Conditions for an energy difference from 2-RDM bounds: the valence electrons of BeGe at 4.10 Å

BeGe, with its nuclei 4.10 Å apart along z. We keep 6 electrons in 8 delocalized RHF/def2-SVP orbitals, named by their main parts, and freeze the other 30. Filled in the mean field: 1 = s(Ge), 2 = s(Be), 3 = px(Ge). Empty: 4 = pz(Be) − pz(Ge), 5 = py(Ge), 6 = py(Be), 7 = px(Be), 8 = pz(Be) + pz(Ge).

H = Σ h_pq E_pq + ½ Σ (pq|rs)(E_pq E_rs − δ_qr E_ps), where E_pq = a_p†a_q + b_p†b_q, and a and b annihilate up and down electrons. Our bounds are for this finite model, defined by these rounded integrals, with h_pq = h_qp, (pq|rs) = (qp|rs) = (rs|pq) and all others zero. Repulsion integrals under 5 were replaced by their mean field. All energies are in millihartree.
h11 = −1851, h22 = −1170, h33 = −1446, h44 = −1414, h55 = −1469, h66 = −1026, h77 = −1016, h88 = −1127, h12 = 25, h14 = −41, h18 = 37, h24 = −82, h28 = −66, h37 = 18, h48 = 170, h56 = 70
(11|11) = 405, (11|22) = 132, (11|33) = 349, (11|44) = 315, (11|55) = 358, (11|66) = 132, (11|77) = 126, (11|88) = 184, (22|22) = 336, (22|33) = 128, (22|44) = 178, (22|55) = 133, (22|66) = 333, (22|77) = 337, (22|88) = 302, (33|33) = 338, (33|44) = 271, (33|55) = 305, (33|66) = 127, (33|77) = 124, (33|88) = 168, (44|44) = 288, (44|55) = 277, (44|66) = 172, (44|77) = 170, (44|88) = 214, (55|55) = 350, (55|66) = 133, (55|77) = 127, (55|88) = 173, (66|66) = 355, (66|77) = 322, (66|88) = 290, (77|77) = 364, (77|88) = 292, (88|88) = 303
(13|13) = 74, (14|14) = 63, (15|15) = 77, (18|18) = 17, (24|24) = 20, (26|26) = 70, (27|27) = 72, (28|28) = 58, (34|34) = 16, (35|35) = 19, (45|45) = 16, (46|46) = 5, (47|47) = 5, (48|48) = 72, (56|56) = 11, (58|58) = 5, (67|67) = 19, (68|68) = 16, (78|78) = 16
(11|12) = −14, (11|18) = −11, (11|24) = 30, (11|28) = 13, (11|37) = −14, (11|48) = −95, (11|56) = −37, (22|12) = 11, (22|14) = 21, (22|18) = −5, (22|24) = −19, (22|28) = 13, (22|37) = 9, (22|48) = 78, (22|56) = 31, (33|12) = −11, (33|18) = −8, (33|24) = 25, (33|28) = 13, (33|37) = −13, (33|48) = −74, (33|56) = −29, (44|12) = −6, (44|18) = −7, (44|24) = 19, (44|28) = 11, (44|37) = −6, (44|48) = −53, (44|56) = −17, (55|12) = −11, (55|18) = −9, (55|24) = 25, (55|28) = 13, (55|37) = −11, (55|48) = −75, (55|56) = −36, (66|12) = 10, (66|14) = 18, (66|24) = −21, (66|28) = 11, (66|37) = 8, (66|48) = 73, (66|56) = 34, (77|12) = 10, (77|14) = 19, (77|24) = −22, (77|28) = 12, (77|37) = 10, (77|48) = 76, (77|56) = 30, (88|12) = 7, (88|14) = 18, (88|18) = −6, (88|24) = −9, (88|28) = 13, (88|37) = 5, (88|48) = 52, (88|56) = 18
(12|14) = 7, (12|48) = 9, (13|17) = −5, (13|27) = 5, (14|18) = −32, (14|28) = 9, (14|48) = 10, (15|16) = −12, (15|26) = 5, (24|28) = 28, (24|48) = −21, (24|56) = −7, (25|26) = 11, (26|46) = −8, (27|47) = −8, (28|48) = −6, (34|38) = −8, (37|48) = 8, (45|58) = −8, (46|68) = 7, (47|78) = 7, (48|56) = 23

Let Δ be the energy of the lowest triplet with 6 electrons less that of the lowest singlet with 6, which is a spin gap within these orbitals. The difference of two lower bounds only estimates Δ. A rigorous window takes each lower bound against the other state's upper bound, so its width is the sum of the two gaps. Which conditions narrow it? The variational 2-RDM (two-electron reduced density matrix) lower bound, or bootstrap, is a semidefinite program. Its unknowns are the one- and two-body moments (expectation values), and it minimizes ⟨H⟩ under conditions that the true state meets. The moments that it finds, the minimizer, need not be those of any state. They can be taken real, and averaged over spin rotations and the changes of orbitals' signs that leave H unchanged. For an open shell, averaging over rotations makes the program smaller but the bound weaker. We start with the sum rules ⟨N⟩ = 6, ⟨E_pq N⟩ = 6⟨E_pq⟩ and ⟨S²⟩ = 0 for the singlet, or ⟨N⟩ = 6, ⟨E_pq N⟩ = 6⟨E_pq⟩ and ⟨S²⟩ = 2 for the triplet, and with ⟨O†O⟩ ≥ 0 for every O that removes two electrons (the P condition), adds two (Q) or moves one (G). At each step we try further conditions, going on to larger ones, up to a limit, if none gains much. We shortlist them by their results, and from that list keep for both states the cheapest that narrows the window at least half as much as the best. Where a cost differs between the states we give the larger.

For orbital 1, say, n1 = E11, m1 = 2 − n1, q1 = n1 − 1, S1 is its spin, and z1 and s1 project on zero and single occupation. Numbers are computed in floating point unless they are called proved. Proved bounds are rounded outwards. Unproved energies and gains can be off by 1 in their last digit, as we round them so that they add up. Working uses the printed numbers, an expectation value given without working uses the unrounded moments, and a 0 may be a small number rounded.

The upper bounds come from trial states. Their main configurations are given as the number of electrons in each orbital, with their weights rounded down.
With 6 electrons, the lowest singlet eigenvector is at −5636.488, with 22101000 86.1%, 20101020 3.2%, 20101200 3.1%, 22100100 1.8%, 20101002 1.8%, 20111001 1.3%.
With 6 electrons, the lowest triplet eigenvector is at −5673.787, with 22101000 86.6%, 20101020 3.3%, 20101200 3.1%, 20101002 1.8%, 20111001 1.4%, 22100100 1.3%.
They put Δ at −37.299.

Step 1. P, Q and G leave gaps of 8.904 and 10.573. So the difference of the two lower bounds has an error of −1.669, and the window on Δ has width 19.477.

We look at the singlet. We show a few of the moments, rounded, in units of 10⁻⁴. We mostly pick ones that differ a lot from the trial state's, or that a test below depends on.
moment | meaning | trial state | minimizer
q5 | excess electrons in py(Ge) | −198 | −5640
s5 | py(Ge) singly occupied | 9775 | 2655
z1 | s(Ge) empty | 147 | 207
S1·S5 | spin correlation of s(Ge) and py(Ge) | −1 | 51
S3·S5 | spin correlation of px(Ge) and py(Ge) | −7328 | −1647
E84 | an electron from orbital 4 to orbital 8 | 217 | −354
E51² | a pair from s(Ge) to py(Ge) | 2 | −1470
Against the trial state, the minimizer changes the terms of H that move no electrons by +26.44. Among the others, it saves most on moving a pair from s(Ge) to py(Ge) (−11.34), then an electron from orbital 4 to orbital 8 (−9.65), then a pair from px(Ge) to py(Ge) (−5.41).

To find the numbered tests, we scan thousands of simple inequalities at the minimizer, and pick a few that it breaks, favouring short ones with a large estimated gain.

(1) An odd number of electrons in py(Ge) leaves a net spin. With Y = q5 and T = 2 S1 − S5, Y + 2Tz is odd, so its square is at least 1, and averaging over rotations gives 3Y² + 4T² ≥ 3.
⟨Y²⟩ = ⟨1 − s5⟩ = 10000 − 2655 = 7345
⟨T²⟩ = ⟨3 s1 + ¾ s5 − 4 S1·S5⟩ = 3(14) + ¾(2655) − 4(51) ≈ 1829
⟨3Y² + 4T² − 3⟩ = 3(7345) + 4(1829) − 30000 = −649, which is impossible. The trial state gives 102.

We look at the triplet.
moment | meaning | trial state | minimizer
n4 | electrons in orbital 4 | 468 | 5186
s5 | py(Ge) singly occupied | 9836 | 5323
S1·S3 | spin correlation of s(Ge) and px(Ge) | 1 | 181
S5·S6 | spin correlation of py(Ge) and py(Be) | 0 | −301
E84 | an electron from orbital 4 to orbital 8 | 217 | −1048
Against the trial state, the minimizer changes the terms of H that move no electrons by +30.83. Among the others, it saves most on moving an electron from orbital 4 to orbital 8 (−19.55), then a pair from s(Ge) to py(Ge) (−13.14).

(2) The spin of py(Be) can't pair fully with px(Ge) and py(Ge) at once. They have spin j ≤ 1, and its product with a spin ½ is at least −(j + 1)/2. So S6·(S3 + S5) ≥ −s6.
⟨s6 + S3·S6 + S5·S6⟩ = 99 + (−105) + (−301) = −307, which is impossible. The trial state gives 204. Mixing in 307/511 ≈ 60% of the trial state would repair it, so alone it can close at most that much of the gap.

(3) The spin of px(Ge) can couple to s(Ge) only while that holds one electron, and S1·S3 is −¾ in a singlet and ¼ in a triplet. So S1·S3 ≤ ¼ s1.
⟨¼ s1 − S1·S3⟩ = ¼(16) − 181 = −177, which is impossible. The trial state gives 1.3.

Erdahl's T1 condition is ⟨O†O + OO†⟩ ≥ 0 for any sum O of products of three annihilators. The three-body terms cancel. T2 is like T1, but for products of a creator followed by two annihilators. T2′ extends T2 by letting each of its two squares add its own single annihilators, on any of the same orbitals, to O. Braces limit O to some orbitals. Three sets in braces give the orbitals for each of O's three factors. We can ask that a few orbitals have a positive reduced density matrix, with only the electron numbers and spins that the other orbitals can complete. Its higher moments are new unknowns, shared with any other condition on those orbitals.
A condition's cost is its number of Lagrange multipliers: one for an equation or inequality, and r(r + 1)/2 for each spin block with r rows, which makes 6304 for P, Q and G. Its gain is the rise in the bound when we add it and solve again.
To search for good orbitals for a type of condition, we estimate the gains of many choices for one state, solve with up to three of the most promising, and list the best for that state. Other candidates may just take the orbitals of a numbered test. In all we solve with 15 conditions, and list 11.
condition | cost | singlet's gain | triplet's gain | error | width
(1) alone | 1 | 0.078 | 0.970 | −0.777 | 18.429
(3) alone | 1 | 0.105 | 2.173 | +0.399 | 17.199
(2) alone | 1 | 0.064 | 0.100 | −1.633 | 19.313
density matrix of {1,5} | 15 | 0.104 | 1.237 | −0.536 | 18.136
(3) for every choice of orbitals | 56 | 0.502 | 3.426 | +1.255 | 15.549
T2′ on {5,6} | 81 | 0.323 | 0.154 | −1.838 | 19.000
T2′ on {1,3} | 81 | 0.099 | 2.148 | +0.380 | 17.230
T1 on {1}{3,5}{4,5,8} | 81 | 0.244 | 1.272 | −0.641 | 17.961
T2 on {1,2}†{1}{3,5,6} | 99 | 0.614 | 3.269 | +0.986 | 15.594
density matrix of {1,2,3} | 105 | 0.197 | 2.353 | +0.487 | 16.927
(2) for every choice of orbitals | 168 | 0.599 | 0.217 | −2.051 | 18.661
We keep (3) alone, and the gaps become 8.799 and 8.400.

Step 2. The singlet has the larger gap.
moment | meaning | trial state | minimizer
s5 | py(Ge) singly occupied | 9775 | 2660
z1 | s(Ge) empty | 147 | 209
S3·S5 | spin correlation of px(Ge) and py(Ge) | −7328 | −1682
S3·S7 | spin correlation of px(Ge) and px(Be) | 0 | −184
E51² | a pair from s(Ge) to py(Ge) | 2 | −1478

The negative eigenvalues of the whole T1 matrix, over spin orbitals, add up to −4018 in those units, with most weight on products of the orbitals 145 (15%), 148 (14%), 135 (7%) and 228 (7%). Those of T2 add up to −42978, led by 7†37 (3%), 6†56 (2%), 3†26 (2%) and 2†24 (2%).

(4) An odd number of electrons in px(Ge) leaves a net spin. With Y = q3 and T = S3 + 2 S7, Y + 2Tz is odd, so 3Y² + 4T² ≥ 3.
⟨Y²⟩ = ⟨1 − s3⟩ = 10000 − 4781 = 5219
⟨T²⟩ = ⟨¾ s3 + 3 s7 + 4 S3·S7⟩ = ¾(4781) + 3(55) + 4(−184) ≈ 3015
⟨3Y² + 4T² − 3⟩ = 3(5219) + 4(3015) − 30000 = −2283, which is impossible. The trial state gives 59.

(5) W = S1·S4 − 2 S1·S5 vanishes unless s(Ge) has an unpaired electron. If only orbital 4 has one too, W ≥ −¾, and if only 5 has, W ≥ −½. If both have, W is −¼ in the quartet and ¼ ± ½√7 in the doublets. So, rounding down, W ≥ −(9/8) s1.
⟨(9/8) s1 + S1·S4 − 2 S1·S5⟩ = (9/8)(10) + (−37) − 2(56) ≈ −138, which is impossible. The trial state gives 5.6.

Doublet or quartet limits O to that spin.
We solve with 29 conditions, and list 11. From a long list like this one we also drop some at random, but never the best of all for that state.
condition | cost | singlet's gain | triplet's gain | error | width
(4) for every choice of orbitals | 56 | 0.306 | 0.120 | +0.213 | 16.773
density matrix of {1,4,5} | 105 | 0.424 | 1.244 | +1.219 | 15.531
doublet T1 on {5}{1,4,8}{3,4,8} | 105 | 0.237 | 0.686 | +0.848 | 16.276
doublet T1 on {1}{4,5,8}{2,3,4,5,6,8} | 378 | 0.448 | 1.460 | +1.411 | 15.291
quartet T2 on {3,5,6,7}†{3,6,7,8}{5,6,7,8} | 820 | 0.983 | 0.239 | −0.345 | 15.977
T1 on {1,3,4,5,8} | 875 | 0.398 | 1.256 | +1.257 | 15.545
density matrix of {2,3,4,7} | 902 | 1.286 | 0.526 | −0.361 | 15.387
T1 on {1,2,3,4,5,8} | 2695 | 0.669 | 1.610 | +1.340 | 14.920
T1 on {1,2,3,4,5,6,8} | 6958 | 1.283 | 2.001 | +1.117 | 13.915
T2′ on {3,5,6,7,8} | 10455 | 1.065 | 0.491 | −0.175 | 15.643
quartet T2 on {2,3,4,6,7,8}†{2,3,4,6,8}{1,3,4,5,6,7,8} | 11325 | 2.420 | 1.294 | −0.727 | 13.485
We keep doublet T1 on {1}{4,5,8}{2,3,4,5,6,8}, and the gaps become 8.351 and 6.940. The window is narrower, but the two errors cancel less well than before.

Step 3. The singlet has the larger gap.
moment | meaning | trial state | minimizer
s5 | py(Ge) singly occupied | 9775 | 2272
z1 | s(Ge) empty | 147 | 205
S3·S5 | spin correlation of px(Ge) and py(Ge) | −7328 | −1167
S5·S6 | spin correlation of py(Ge) and py(Be) | 0 | −233
E51² | a pair from s(Ge) to py(Ge) | 2 | −1606

(6) The spin of s(Ge) can't pair fully with orbitals 2, 4 and 8 at once. They have spin j ≤ 3/2. So S1·(S2 + S4 + S8) ≥ −(5/4) s1.
⟨(5/4) s1 + S1·S2 + S1·S4 + S1·S8⟩ = (5/4)(4) + (−7) + (−21) + 1 = −22, which is impossible. The trial state gives 5.

(7) W = 2 S5·S6 + S3·S6 vanishes unless py(Be) has an unpaired electron. If only orbital 5 has one too, W ≥ −3/2, and if only 3 has, W ≥ −¾. If both have, W is ¾ in the quartet and −¾ ± ½√3 in the doublets. So, rounding down, W ≥ −(13/8) s6.
⟨(13/8) s6 + 2 S5·S6 + S3·S6⟩ = (13/8)(204) + 2(−233) + (−116) = −250.5, which is impossible. The trial state gives 198.

condition | cost | singlet's gain | triplet's gain | error | width
density matrix of {3,5,6} | 105 | 0.389 | 0.140 | +1.162 | 14.762
(7) for every choice of orbitals | 336 | 0.367 | 0.074 | +1.118 | 14.850
density matrix of {1,2,4,8} | 902 | 2.140 | 2.125 | +1.396 | 11.026
T2′ on {2,3,5,6,7} | 10455 | 1.276 | 0.705 | +0.840 | 13.310
quartet T2 on {2,3,4,5,6,7,8} | 10878 | 2.574 | 0.971 | −0.192 | 11.746
quartet T2 on {1,2,3,4,5,6,8} | 10878 | 3.205 | 1.047 | −0.747 | 11.039
T2 on {2,3,5,6,7}†{2,3,6,7}{2,3,4,5,7} | 14575 | 1.443 | 0.743 | +0.711 | 13.105
all of T1 | 15792 | 1.294 | 0.790 | +0.907 | 13.207
We keep the density matrix of {1,2,4,8}, and the gaps become 6.211 and 4.815.

Step 4. The singlet has the larger gap.
moment | meaning | trial state | minimizer
s5 | py(Ge) singly occupied | 9775 | 3207
z1 | s(Ge) empty | 147 | 188
S2·S5 | spin correlation of s(Be) and py(Ge) | −1 | −229
S3·S5 | spin correlation of px(Ge) and py(Ge) | −7328 | −2046
E51² | a pair from s(Ge) to py(Ge) | 2 | −1213

(8) The spin of py(Ge) can couple to s(Be) only while that holds one electron. So S2·S5 ≥ −¾ s2.
⟨¾ s2 + S2·S5⟩ = ¾(108) + (−229) = −148, which is impossible. The trial state gives 17.4.

(9) W = S1·S7 − 2 S1·S5 vanishes unless s(Ge) has an unpaired electron. If only orbital 7 has one too, W ≥ −¾, and if only 5 has, W ≥ −½. If both have, W is −¼ in the quartet and ¼ ± ½√7 in the doublets. So, rounding down, W ≥ −(9/8) s1.
⟨(9/8) s1 + S1·S7 − 2 S1·S5⟩ = (9/8)(13) + (−15) − 2(26) ≈ −52, which is impossible. The trial state gives 9.8.

We solve with 9 conditions, and list 6.
condition | cost | singlet's gain | triplet's gain | error | width
(8) for every choice of orbitals | 56 | 0.100 | 0.051 | +1.347 | 10.875
(9) for every choice of orbitals | 336 | 0.166 | 0.854 | +2.084 | 10.006
density matrix of {3,5,6,7} | 902 | 1.237 | 0.665 | +0.824 | 9.124
T2 on {3,5,6,7}†{3,5}{3,5,6,7} | 1386 | 1.005 | 0.397 | +0.788 | 9.624
T1 on {1,2,3}{1,4,5,6,8}{2,3,4,5,6} | 4237 | 0.371 | 0.207 | +1.232 | 10.448
doublet T1 | 14196 | 0.991 | 0.527 | +0.932 | 9.508
We keep (9) for every choice of orbitals, and the gaps become 6.045 and 3.961. The window is narrower, but the two errors cancel less well than before.

Step 5. The singlet has the larger gap.
moment | meaning | trial state | minimizer
s5 | py(Ge) singly occupied | 9775 | 2741
m2q3 | holes in s(Be) times excess electrons in px(Ge) | 0 | −1564
S3·S5 | spin correlation of px(Ge) and py(Ge) | −7328 | −1789
E51² | a pair from s(Ge) to py(Ge) | 2 | −1291
E53² | a pair from px(Ge) to py(Ge) | 0 | −3866

(10) This tests the amplitude for moving an electron from py(Ge) to py(Be) with the T2 operators u = E36a2, v = E35a2 and w = E53a2, writing (u,v) for ⟨u†v + vu†⟩.
(u,u) = ⟨½ m2 + ½ n6 + ½ m2q3 − ½ m2n6 − ½ q3n6 − 2 S3·S6⟩ = ½(2259) + ½(949) + ½(−1564) − ½(1676) − ½(−261) − 2(−93) = 300.5
(v,v) = ⟨½ − ½ q3 + ½ q5 + ½ m2q3 − ½ m2q5 − ½ q3q5 − 2 S3·S5⟩ = 5000 − ½(2944) + ½(−5454) + ½(−1564) − ½(−20) − ½(−4980) − 2(−1789) = 6097
(w,w) = ⟨½ + ½ q3 − ½ q5 − ½ m2q3 + ½ m2q5 − ½ q3q5 − 2 S3·S5⟩ = 5000 + ½(2944) − ½(−5454) − ½(−1564) + ½(−20) − ½(−4980) − 2(−1789) = 16039
(u,v) = ⟨E65 − ½ E65m2 + E35E63⟩ = −402 − ½(−133) + (−993) = −1328.5
(u,w) = ⟨E53E63⟩ = −1193
(v,w) = ⟨E53²⟩ = −3866
For O = 7u + 2v + w, (O,O) = 49(300.5) + 4(6097) + 16039 + 28(−1328.5) + 14(−1193) + 4(−3866) = −14212.5, which is impossible. The trial state gives 74965.

condition | cost | singlet's gain | triplet's gain | error | width
(10) with any coefficients | 6 | 0.080 | 0.000 | +2.004 | 9.926
T2 on {4,6,7,8}†{3,5,6,7}{3,4,5,6,7,8} | 9852 | 0.784 | 0.549 | +1.849 | 8.673
T2′ on {2,3,5,6,7} | 10455 | 1.456 | 0.584 | +1.212 | 7.966
doublet T1 | 14196 | 0.947 | 0.621 | +1.758 | 8.438
T2 on {3,4,5,6,7}†{3,4,6,7}{2,3,4,5,7} | 14575 | 1.227 | 0.459 | +1.316 | 8.320
all of T1 | 15792 | 0.949 | 0.621 | +1.756 | 8.436
We keep T2 on {4,6,7,8}†{3,5,6,7}{3,4,5,6,7,8}, and the gaps become 5.261 and 3.412.

Step 6. The singlet has the larger gap.
moment | meaning | trial state | minimizer
s5 | py(Ge) singly occupied | 9775 | 3270
z1 | s(Ge) empty | 147 | 187
S3·S5 | spin correlation of px(Ge) and py(Ge) | −7328 | −2101
E51² | a pair from s(Ge) to py(Ge) | 2 | −1197
E21E65 | electrons from s(Ge) to s(Be) and from py(Ge) to py(Be) | 8 | 452

(11) This tests the amplitude for moving two electrons from s(Ge) and py(Ge) to s(Be) and py(Be) with the T2′ operators u = a1E15, v = m1a5 and w = E16a2.
(u,u) = ⟨m1 − z1 − 2 S1·S5⟩ = 389 − 187 − 2(5) = 192
(v,v) = ⟨m1 + 2 z1⟩ = 389 + 2(187) = 763
(w,w) = ⟨m2 − ½ m1m2 + ½ m1n6 − ½ m2n6 − 2 S1·S6⟩ = 2268 − ½(340) + ½(231) − ½(1658) − 2(−3) = 1390.5
(u,v) = ⟨½ m1 + z1⟩ = ½(389) + 187 = 381.5
(u,w) = ⟨½ E21E65⟩ = ½(452) = 226
(v,w) = ⟨−½ E61E25⟩ = −½(−135) = 67.5
For O = 10u − 5v − w, (O,O) = 100(192) + 25(763) + 1390.5 − 100(381.5) − 20(226) + 10(67.5) = −2329.5, which is impossible. The trial state gives 2050.

We solve with 9 conditions, and list 6.
condition | cost | singlet's gain | triplet's gain | error | width
(11) with any coefficients | 6 | 0.069 | 0.113 | +1.893 | 8.491
density matrix of {1,2,5,6} | 902 | 0.965 | 0.695 | +1.579 | 7.013
T2 on {3,5,6,7}†{5,6}{3,5,7} | 1200 | 0.481 | 0.050 | +1.418 | 8.142
T1 on {1,2,4}{1,3,4,5,8}{2,3,4,5,6} | 4066 | 0.343 | 0.323 | +1.829 | 8.007
T2′ on {1,2,3,4,7} | 10455 | 0.695 | 0.613 | +1.767 | 7.365
doublet T1 | 14196 | 0.814 | 0.569 | +1.604 | 7.290
We keep the density matrix of {1,2,5,6}, and the gaps become 4.296 and 2.717.

For comparison, P, Q and G would leave 7.084 and 7.756 with all of T1 at a cost of 15792, or 0.495 and 1.222 with all of T2′ at a cost of 164856.

For the member of the multiplet with Sz = S, which S₊ annihilates, instead of the average over rotations, P, Q and G alone would cost 18200 and leave an energy gap of 3.144 for the triplet.

For the conditions that we kept, the Lagrange multipliers write H as a constant plus terms with nonnegative expectation values (a sum-of-squares certificate, too long to print). Rounding them and the trial states, checking in exact arithmetic and rounding the result outwards proves −5640.785 ≤ E(singlet) ≤ −5636.488 and −5676.504 ≤ E(triplet) ≤ −5673.786.
So −40.016 ≤ Δ ≤ −33.001.